Both bounds from the moments of r₁₂: a two-electron ion of nuclear charge 6 in seven dimensions

In the 7D continuum, two particles around a fixed centre have, in scaled units of 36 hartrees,
H = p₁²/2 + p₂²/2 − 1/r₁ − 1/r₂ + V, with V = 1/(6r₁₂).
Bound the lowest energy E.

Final and intermediate bounds are rounded outwards (lower ones down, upper ones up), with their terms rounded in the safe direction and Δ down. Gaps come from the printed bounds.

1. The bare state. Without V the ground state is φ = exp(−r₁/3 − r₂/3), at −1/9, and the next level is 7/288 higher. That alone gives E ≥ −0.111112. Convolving the two clouds gives u = r₁₂ the moments ⟨uᵏ⟩ = 3ᵏΓ(7/2 + k/2)Γ(8 + k/2)/(5040Γ(7/2)), so
⟨1/u⟩ = 143/1920, ⟨u⟩ = 3861/256, ⟨u²⟩ = 252, ⟨u³⟩ = 590733/128, ⟨u⁴⟩ = 91854, ⟨u⁵⟩ ≈ 1972960.

2. Lower bounds. For any f(u), write ⟨f⟩φ as fφ plus a part orthogonal to φ. A state's overlap with the first is limited by its ⟨V⟩, and with the second by its excitation energy, through Cauchy–Schwarz. So E ≥ −1/9 + Δ whenever 0 < Δ < 7/288 and ⟨f⟩²/Δ ≥ ⟨f²/V⟩ + Var f/(7/288 − Δ).
f = 1 is Bazley's choice: ⟨1/V⟩ ≤ 90.493 allows Δ = 0.011050, so E ≥ −0.100062.
f = 1 − 0.02u: f² = 1 − 0.04u + 0.0004u², ⟨f⟩ ≥ 0.69835, ⟨f²/V⟩ ≤ 41.089 and Var f ≤ 0.009813. As 0.69835²/0.011649 ≥ 41.089 + 0.009813/(7/288 − 0.011649), E ≥ −0.099463.
f = 1 − 0.04u + 0.0006u²: f² = 1 − 0.08u + 0.0028u² − 0.000048u³ + 0.00000036u⁴, ⟨f⟩ ≥ 0.54791, ⟨f²/V⟩ ≤ 24.874 and Var f ≤ 0.01037. As 0.54791²/0.011683 ≥ 24.874 + 0.01037/(7/288 − 0.011683), E ≥ −0.099429.

3. Upper bounds. The trial state g(u)φ lies ⟨g′² + Vg²⟩/⟨g²⟩ above −1/9.
g = 1: E ≤ −1/9 + 0.012414 ≤ −0.098697.
g = 1 + 0.03u: g² = 1 + 0.06u + 0.0009u² and g′² = 0.0009, so E ≤ −1/9 + (0.0009 + 0.024676)/2.1317 ≤ −0.099113.
A quadratic term would gain less than 0.00002 (uncertified).

4. A local energy, for comparison. With ρ² = r₁² + r₂², ψ = φ·e^(0.0181ρ) has Hψ/ψ = −1/9 − 0.0181²/2 + (181/30000)(r₁ + r₂)/ρ − 0.11765/ρ + V. Since ρ ≤ r₁ + r₂ and r₁₂ ≤ √2·ρ, E ≥ −1/9 − 0.0181²/2 + 181/30000 ≥ −0.105242.

Result: −0.099429 ≤ E ≤ −0.099113. Relative to the trial energy's rise above step 1, 0.011999, the gaps are 7.9% (constant f), 2.9% (linear f), 2.6% (quadratic f) and 51.1% (local energy).

Second case. Two particles around a fixed centre have, in scaled units of 100 hartrees,
H = p₁²/2 + p₂²/2 − 1/r₁ − 1/r₂ + V, with V = 1/(10r₁₂).

1. The bare state. As in the last case.

2. Lower bounds. Now E ≥ −1/9 + Δ whenever 0 < Δ < 7/288 and ⟨f⟩²/Δ ≥ ⟨f²/V⟩ + Var f/(7/288 − Δ).
f = 1 is Bazley's choice: ⟨1/V⟩ ≤ 150.83 allows Δ = 0.006629, so E ≥ −0.104483.
f = 1 − 0.026u: f² = 1 − 0.052u + 0.000676u², ⟨f⟩ ≥ 0.60786, ⟨f²/V⟩ ≤ 50.979 and Var f ≤ 0.01659. As 0.60786²/0.007113 ≥ 50.979 + 0.01659/(7/288 − 0.007113), E ≥ −0.103999.
f = 1 − 0.05u + 0.0009u²: f² = 1 − 0.1u + 0.0043u² − 0.00009u³ + 0.00000081u⁴, ⟨f⟩ ≥ 0.47269, ⟨f²/V⟩ ≤ 30.583 and Var f ≤ 0.01100. As 0.47269²/0.007155 ≥ 30.583 + 0.01100/(7/288 − 0.007155), E ≥ −0.103957.

3. Upper bounds. The trial state g(u)φ lies ⟨g′² + Vg²⟩/⟨g²⟩ above −1/9.
g = 1: E ≤ −1/9 + 0.0074480 ≤ −0.103663.
g = 1 + 0.015u: g² = 1 + 0.03u + 0.000225u² and g′² = 0.000225, so E ≤ −1/9 + (0.000225 + 0.010788)/1.5091 ≤ −0.103813.
A quadratic term would gain less than 0.00002 (uncertified).

4. A local energy, for comparison. With ρ² = r₁² + r₂², ψ = φ·e^(0.0108ρ) has Hψ/ψ = −1/9 − 0.0108²/2 + 0.0036(r₁ + r₂)/ρ − 0.0702/ρ + V. Since ρ ≤ r₁ + r₂ and r₁₂ ≤ √2·ρ, E ≥ −1/9 − 0.0108²/2 + 0.0036 ≥ −0.107570.

Result: −0.103957 ≤ E ≤ −0.103813. Relative to the trial energy's rise above step 1, 0.007299, the gaps are 9.2% (constant f), 2.5% (linear f), 2.0% (quadratic f) and 51.5% (local energy).

Third case. Two particles around a fixed centre have, in scaled units of 400 hartrees,
H = p₁²/2 + p₂²/2 − 1/r₁ − 1/r₂ + V, with V = 1/(20r₁₂).

1. The bare state. As in the last case.

2. Lower bounds. Now E ≥ −1/9 + Δ whenever 0 < Δ < 7/288 and ⟨f⟩²/Δ ≥ ⟨f²/V⟩ + Var f/(7/288 − Δ).
f = 1 is Bazley's choice: ⟨1/V⟩ ≤ 301.65 allows Δ = 0.003315, so E ≥ −0.107797.
f = 1 − 0.028u: f² = 1 − 0.056u + 0.000784u², ⟨f⟩ ≥ 0.57770, ⟨f²/V⟩ ≤ 91.766 and Var f ≤ 0.01924. As 0.57770²/0.003600 ≥ 91.766 + 0.01924/(7/288 − 0.003600), E ≥ −0.107512.
f = 1 − 0.055u + 0.001u²: f² = 1 − 0.11u + 0.005025u² − 0.00011u³ + 0.000001u⁴, ⟨f⟩ ≥ 0.42248, ⟨f²/V⟩ ≤ 48.439 and Var f ≤ 0.01298. As 0.42248²/0.003637 ≥ 48.439 + 0.01298/(7/288 − 0.003637), E ≥ −0.107475.

3. Upper bounds. The trial state g(u)φ lies ⟨g′² + Vg²⟩/⟨g²⟩ above −1/9.
g = 1: E ≤ −1/9 + 0.0037240 ≤ −0.107387.
g = 1 + 0.007u: g² = 1 + 0.014u + 0.000049u² and g′² = 0.000049, so E ≤ −1/9 + (0.000049 + 0.0044610)/1.2234 ≤ −0.107424.
A quadratic term would gain less than 0.000006 (uncertified).

4. A local energy, for comparison. With ρ² = r₁² + r₂², ψ = φ·e^(0.00543ρ) has Hψ/ψ = −1/9 − 0.00543²/2 + 0.00181(r₁ + r₂)/ρ − 0.035295/ρ + V. Since ρ ≤ r₁ + r₂ and r₁₂ ≤ √2·ρ, E ≥ −1/9 − 0.00543²/2 + 0.00181 ≥ −0.109316.

Result: −0.107475 ≤ E ≤ −0.107424. Relative to the trial energy's rise above step 1, 0.003688, the gaps are 10.1% (constant f), 2.4% (linear f), 1.4% (quadratic f) and 51.3% (local energy).